LiHe₄¹⁰⁺ as a bow tie: a lower bound from the local energy, built term by term

An electron moves around these fixed nuclei, with positions (x, y, z) in bohr:
  1: charge 3 at (0, 0, 0)
  2: charge 2 at (1.22, 0.56, 0)
  3: charge 2 at (1.22, −0.56, 0)
  4: charge 2 at (−1.22, 0.56, 0)
  5: charge 2 at (−1.22, −0.56, 0)
E is the ground-state energy. In atomic units, without the constant repulsion between the nuclei, H = −∇²/2 + V, where V is the sum over the nuclei of −(charge)/(distance from the nucleus). Write Δ for ∇².
A variational calculation with many Gaussians gives E ≈ −10.52 (computed). The task is to prove a lower bound without a basis set.

Terms that are alike share a coefficient, and are written as sums:
  Σ is over all the nuclei
  Σ_A is over nucleus 1
  Σ_B is over nuclei 2, 3, 4 and 5
  Σ_K is over the pairs (2, 3) and (4, 5), 1.1 apart
  Σ_L is over the pairs (1, 2), (1, 3), (1, 4) and (1, 5), 1.3 apart
  Σ_T is over the triples (1, 2, 3) and (1, 4, 5)
Inside a sum, a, b and d are the electron's distances from the first, second and third nucleus. So |∇a| = 1 and Δa = 2/a, and c = ∇a·∇b is the cosine of the angle between the directions to the two nuclei. Also r² = x² + y² + z².

The local energy of φ = exp(−S) is
  W = Hφ/φ = V + ΔS/2 − |∇S|²/2.
For any state ψ, integration by parts gives ⟨ψ|H − W|ψ⟩ = ∫|∇ψ − ψ∇φ/φ|²/2 ≥ 0, so E ≥ inf W (Barta's inequality). Here S must be finite inside the region. It may have cusps, but no kink across a surface, which would add a delta function to W. W is concave in the coefficients of S, so optimizing them is a convex problem with one constraint for each configuration, and only a few constraints are active. Adding a multiple of f to S changes W at the rate Δf/2 − ∇S·∇f. It can raise the best bound by at most its coefficient times the sum of these rates, weighted by the active constraints' Lagrange multipliers. Limits are for ε → 0⁺. Where W diverges, the constraint is that its leading coefficient is not negative, and the rates are those of that coefficient. The rates use the printed coefficients. Multipliers and optimized values are only computed. The multipliers add up to 1, apart from those where W diverges, and negligible ones are left out. “Proved” means that W ≥ the bound was verified for all configurations by interval arithmetic on boxes, with 1/r as a coordinate far away, and with each pole bounded through its coefficient. Proved bounds are rounded down, and the gaps and their percentages come from the bounds and E as printed.

Start with S = α Σ_A(a) + β Σ_B(a), a product of orbitals on all the nuclei. W's poles at the nuclei must not be negative, so α ≥ 3 and β ≥ 2. But far away all the ∇a are parallel, so |∇S|² tends to at least 121, and the best bound is only −121/2. S needs each cusp only near its own nucleus.

Each new term comes from a scan of simple ones, with additive constants sized from the variational calculation. Every candidate in turn is added, with all the coefficients roughly optimized, and one is picked by how close its bound comes to the computed E, with a penalty for a long formula. The other candidates shown are sampled afterwards, favouring those that gain, but leaving out any that beat it or nearly tie. Pairs of the candidates shown are tried too, though some may be skipped. A pair is kept only if it looks clearly better than those tried that include the term picked and have no tiny coefficient. The search also tries dropping a term that it added earlier, or changing any additive constant in it. These tries are reported only when they are adopted.

Round 1. About 160 candidates are tried for a term γf, including these:
  f = ln(0.03 Σ_A(exp(−1.5a)) + Σ_B(exp(−1.5a))).
  f = Σ_K(ln(a + b)), Δf = Σ_K(2/(a(a + b)) + 2/(b(a + b)) − 2(1 + c)/(a + b)²).
  f = x²/(0.05 + r²), Δf = 2/(0.05 + r²) − 14x²/(0.05 + r²)² + 8r²x²/(0.05 + r²)³.
  f = ln(10 Σ_A(exp(−1.5a)) + Σ_B(exp(−1.5a))).
  f = ln(Σ(exp(−1.5a))), for which, with m for the sum, ∇m = Σ((−1.5 exp(−1.5a))∇a), Δm = Σ((2.25 − 3/a) exp(−1.5a)) and Δf = Δm/m − |∇m|²/m².
With all the coefficients optimized again:
  f | best γ | bound
  ln(0.03 Σ_A(exp(−1.5a)) + Σ_B(exp(−1.5a))) | −2.0 | −12.41
  Σ_K(ln(a + b)) | 5.6 | −21.15
  x²/(0.05 + r²) | no gain (meaning under about 1% of what is left to gain)
  ln(10 Σ_A(exp(−1.5a)) + Σ_B(exp(−1.5a))) | −3.3 | −10.70
  ln(Σ(exp(−1.5a))) | −1.9 | −11.46
Keep ln(10 Σ_A(exp(−1.5a)) + Σ_B(exp(−1.5a))), so that S = α Σ_A(a) + β Σ_B(a) + γ ln(10 Σ_A(exp(−1.5a)) + Σ_B(exp(−1.5a))).
With γ = −3.3, β = 0.13 and α = −1.69, E ≥ −10.714 is proved, which leaves a gap of 0.19 to the computed E.
At the optimum, the active constraints are:
  (1) (0, 0, 0.33), 0.33 from nucleus 1: multiplier 0.95
  (2) (1.16, 0.7, 0), 0.15 from nucleus 2: multiplier 0.05
  (3) (ε, 0, 0), on nucleus 1: εW → α − 1.42γ − 3 (to three digits), multiplier 0.094

Round 2. About 160 candidates are tried for a term δf, including these:
  f = Σ_L((a − b)²/(a + b)²), Δf = Σ_L(4(a − b)/(a(a + b)²) − 4(a − b)/(b(a + b)²) + 4(1 − c)/(a + b)² − 4(a − b)²/(a(a + b)³) − 4(a − b)²/(b(a + b)³) + 12(1 + c)(a − b)²/(a + b)⁴).
  f = Σ_L(ln(a + b)), Δf = Σ_L(2/(a(a + b)) + 2/(b(a + b)) − 2(1 + c)/(a + b)²).
  f = Σ_T(ln(a + b + d)).
  f = z²/(0.5 + r²)², Δf = 2/(0.5 + r²)² − 28z²/(0.5 + r²)³ + 24r²z²/(0.5 + r²)⁴.
With all the coefficients optimized again:
  f | rates at (1), (2), (3) | weighted sum | best δ | bound
  Σ_L((a − b)²/(a + b)²) | 6.2, −4.9, −12 | 4.5 | 0.017 | −10.675
  Σ_L(ln(a + b)) | −1.9, −1.3, 3.0 | −1.6 | −0.095 | −10.584
  Σ_T(ln(a + b + d)) | −0.62, −0.59, 0.74 | −0.55 | −0.23 | −10.595
  z²/(0.5 + r²)² | −6.6, 0.18, 0 | −6.3 | −0.0072 | −10.666
Keep Σ_L(ln(a + b)), so that S = α Σ_A(a) + β Σ_B(a) + γ ln(10 Σ_A(exp(−1.5a)) + Σ_B(exp(−1.5a))) + δ Σ_L(ln(a + b)).
With δ = −0.1, γ = −3.47, β = 0.147 and α = −1.64, E ≥ −10.588 is proved, which leaves a gap of 0.068.
At the optimum, the active constraints are:
  (1) (0, 0, 0.48), 0.48 from nucleus 1: multiplier 0.6
  (2) (0.45, 0, 0), 0.45 from nucleus 1: multiplier 0.36
  (3) (1.13, 0.72, 0), 0.18 from nucleus 2: multiplier 0.04
  (4) (ε, 0, 0), on nucleus 1: εW → α − 1.42γ + 2.98δ − 3 (to three digits), multiplier 0.83

Round 3. About 160 candidates are tried for a term ηf, including these:
  f = z²/(0.2 + r²)², Δf = 2/(0.2 + r²)² − 28z²/(0.2 + r²)³ + 24r²z²/(0.2 + r²)⁴.
  f = x²y²/(0.5 + r²)², Δf = 2x²/(0.5 + r²)² + 2y²/(0.5 + r²)² − 44x²y²/(0.5 + r²)³ + 24r²x²y²/(0.5 + r²)⁴.
  f = Σ_A(1/(0.2 + a²)), Δf = Σ_A(8a²/(0.2 + a²)³ − 6/(0.2 + a²)²).
  f = z²/(0.5 + r²)².
  f = ln(0.05 + r²), Δf = 6/(0.05 + r²) − 4r²/(0.05 + r²)².
With all the coefficients optimized again:
  f | rates at (1), (2), (3), (4) | weighted sum | best η | bound
  z²/(0.2 + r²)² | −15, 6.2, 0.25, 0 | −6.8 | −0.00075 | −10.580
  x²y²/(0.5 + r²)² | 0, 0.41, −0.87, 0 | 0.11 | 0.021 | −10.582
  Σ_A(1/(0.2 + a²)) | 12, 8.4, 1.4, 0 | 10 | 0.0022 | −10.564
  z²/(0.5 + r²)² | −6.3, 2.0, 0.19, 0 | −3.1 | −0.0021 | −10.579
  ln(0.05 + r²) | −6.0, −3.8, −2.2, 0 | −5.1 | −0.0045 | −10.567
Keep Σ_A(1/(0.2 + a²)), so that S = α Σ_A(a) + β Σ_B(a) + γ ln(10 Σ_A(exp(−1.5a)) + Σ_B(exp(−1.5a))) + δ Σ_L(ln(a + b)) + η Σ_A(1/(0.2 + a²)).
With η = 0.0022, δ = −0.1, γ = −3.49, β = 0.148 and α = −1.67, E ≥ −10.567 is proved, which leaves a gap of 0.047.
At the optimum, the active constraints are:
  (1) (0, 0, 0.55), 0.55 from nucleus 1: multiplier 0.47
  (2) (0.17, 0, 0), 0.17 from nucleus 1: multiplier 0.24
  (3) (0.41, 0, 0), 0.41 from nucleus 1: multiplier 0.22
  (4) (1.16, 0.79, 0), 0.24 from nucleus 2: multiplier 0.07
  (5) (ε, 0, 0), on nucleus 1: εW → α − 1.42γ + 2.98δ − 3 (to three digits), multiplier 0.071

Round 4. About 150 candidates are tried for a term ζf, including these:
  f = Σ_K(ab/(a + b)), Δf = Σ_K(2a/(b(a + b)) + 2b/(a(a + b)) + 2c/(a + b) − 2a(2 + c)/(a + b)² − 2b(2 + c)/(a + b)² + 4ab(1 + c)/(a + b)³).
  f = ln(1.5 Σ_A(exp(−4a)) + Σ_B(exp(−4a))).
  f = ln(30 Σ_A(exp(−4a)) + Σ_B(exp(−4a))).
  f = z²/(0.5 + r²), Δf = 2/(0.5 + r²) − 14z²/(0.5 + r²)² + 8r²z²/(0.5 + r²)³.
With all the coefficients optimized again:
  f | rates at (1), (2), (3), (4), (5) | weighted sum | best ζ | bound
  Σ_K(ab/(a + b)) | −0.63, 0.55, 0.44, 0.11, 0 | −0.060 | −0.061 | −10.562
  ln(1.5 Σ_A(exp(−4a)) + Σ_B(exp(−4a))) | 5.9, −11, 2.3, −5.6, −4.0 | −0.037 | no gain
  ln(30 Σ_A(exp(−4a)) + Σ_B(exp(−4a))) | 5.55, −11.9, 0.944, −1.30, −4.00 | −0.41 | −0.025 | −10.555
  z²/(0.5 + r²) | −4.1, 1.9, 1.5, 0.40, 0 | −1.1 | −0.0040 | −10.560
Keep ln(30 Σ_A(exp(−4a)) + Σ_B(exp(−4a))), so that S = α Σ_A(a) + β Σ_B(a) + γ ln(10 Σ_A(exp(−1.5a)) + Σ_B(exp(−1.5a))) + δ Σ_L(ln(a + b)) + η Σ_A(1/(0.2 + a²)) + ζ ln(30 Σ_A(exp(−4a)) + Σ_B(exp(−4a))).
With ζ = −0.025, η = 0.003, δ = −0.09, γ = −3.31, β = 0.1494 and α = −1.539, E ≥ −10.556 is proved, which leaves a gap of 0.036.
At the optimum, the active constraints are:
  (1) (0, 0, 0.55), 0.55 from nucleus 1: multiplier 0.52
  (2) (0.7, 0, 0), 0.70 from nucleus 1: multiplier 0.28
  (3) (0.12, 0, 0), 0.12 from nucleus 1: multiplier 0.18
  (4) (1.15, 0.78, 0), 0.23 from nucleus 2: multiplier 0.02

Round 5. Try other constants in the term Σ_A(1/(0.2 + a²)), written as Σ_A(1/(k + a²)):
  k = 0.03: −10.575
  k = 0.1: −10.565
  k = 0.5: −10.547
  k = 1: −10.554
Keep k = 0.5, so that S = α Σ_A(a) + β Σ_B(a) + γ ln(10 Σ_A(exp(−1.5a)) + Σ_B(exp(−1.5a))) + δ Σ_L(ln(a + b)) + η Σ_A(1/(0.5 + a²)) + ζ ln(30 Σ_A(exp(−4a)) + Σ_B(exp(−4a))).
With ζ = −0.04, η = 0.016, δ = −0.101, γ = −3.28, β = 0.164 and α = −1.529, E ≥ −10.548 is proved, which leaves a gap of 0.028.
At the optimum, the active constraints are:
  (1) (0, 0, 0.6), 0.60 from nucleus 1: multiplier 0.32
  (2) (0.23, 0, 0), 0.23 from nucleus 1: multiplier 0.24
  (3) (0, 0, 0.28), 0.28 from nucleus 1: multiplier 0.21
  (4) (0.83, 0, 0), 0.68 from nuclei 2 and 3: multiplier 0.18
  (5) (1.29, 0.94, 0), 0.39 from nucleus 2: multiplier 0.05
  (6) (ε, 0, 0), on nucleus 1: εW → α − 1.42γ + 2.98δ − 4ζ − 3 (to three digits), multiplier 0.3

Round 6. About 140 candidates are tried for a term κf, including these:
  f = y²/(0.5 + r²), Δf = 2/(0.5 + r²) − 14y²/(0.5 + r²)² + 8r²y²/(0.5 + r²)³.
  f = Σ_K((a − b)²/(a + b)²), Δf = Σ_K(4(a − b)/(a(a + b)²) − 4(a − b)/(b(a + b)²) + 4(1 − c)/(a + b)² − 4(a − b)²/(a(a + b)³) − 4(a − b)²/(b(a + b)³) + 12(1 + c)(a − b)²/(a + b)⁴).
  f = Σ_K(ln(0.5 + ab)), Δf = Σ_K(2a/(b(0.5 + ab)) + 2b/(a(0.5 + ab)) + 2c/(0.5 + ab) − a²/(0.5 + ab)² − b²/(0.5 + ab)² − 2abc/(0.5 + ab)²).
  f = Σ_L((a − b)²/(a + b)²).
With all the coefficients optimized again:
  f | rates at (1), (2), (3), (4), (5), (6) | weighted sum | best κ | bound
  y²/(0.5 + r²) | 1.2, 1.8, 1.7, 0.84, −1.0, 0 | 1.3 | 0.0017 | −10.546
  Σ_K((a − b)²/(a + b)²) | 0.13, 0.24, 0.18, 1.5, 1.3, 0 | 0.47 | 0.017 | −10.540
  Σ_K(ln(0.5 + ab)) | −1.9, 1.6, −0.32, 1.6, −4.3, 0 | −0.22 | −0.060 | −10.539
  Σ_L((a − b)²/(a + b)²) | 5.5, 0.70, 4.5, 2.6, 1.9, −12 | −0.16 | no gain
Keep Σ_K(ln(0.5 + ab)), so that S = α Σ_A(a) + β Σ_B(a) + γ ln(10 Σ_A(exp(−1.5a)) + Σ_B(exp(−1.5a))) + δ Σ_L(ln(a + b)) + η Σ_A(1/(0.5 + a²)) + ζ ln(30 Σ_A(exp(−4a)) + Σ_B(exp(−4a))) + κ Σ_K(ln(0.5 + ab)).
With κ = −0.06, ζ = −0.05, η = 0.016, δ = −0.09, γ = −3.302, β = 0.2007 and α = −1.633, E ≥ −10.54 is proved, which leaves a gap of 0.020.

In all, S = −1.633 Σ_A(a) + 0.2007 Σ_B(a) − 3.302 ln(10 Σ_A(exp(−1.5a)) + Σ_B(exp(−1.5a))) − 0.09 Σ_L(ln(a + b)) + 0.016 Σ_A(1/(0.5 + a²)) − 0.05 ln(30 Σ_A(exp(−4a)) + Σ_B(exp(−4a))) − 0.06 Σ_K(ln(0.5 + ab))
gives E ≥ −10.54. The gap is 0.19% of the binding energy, −E.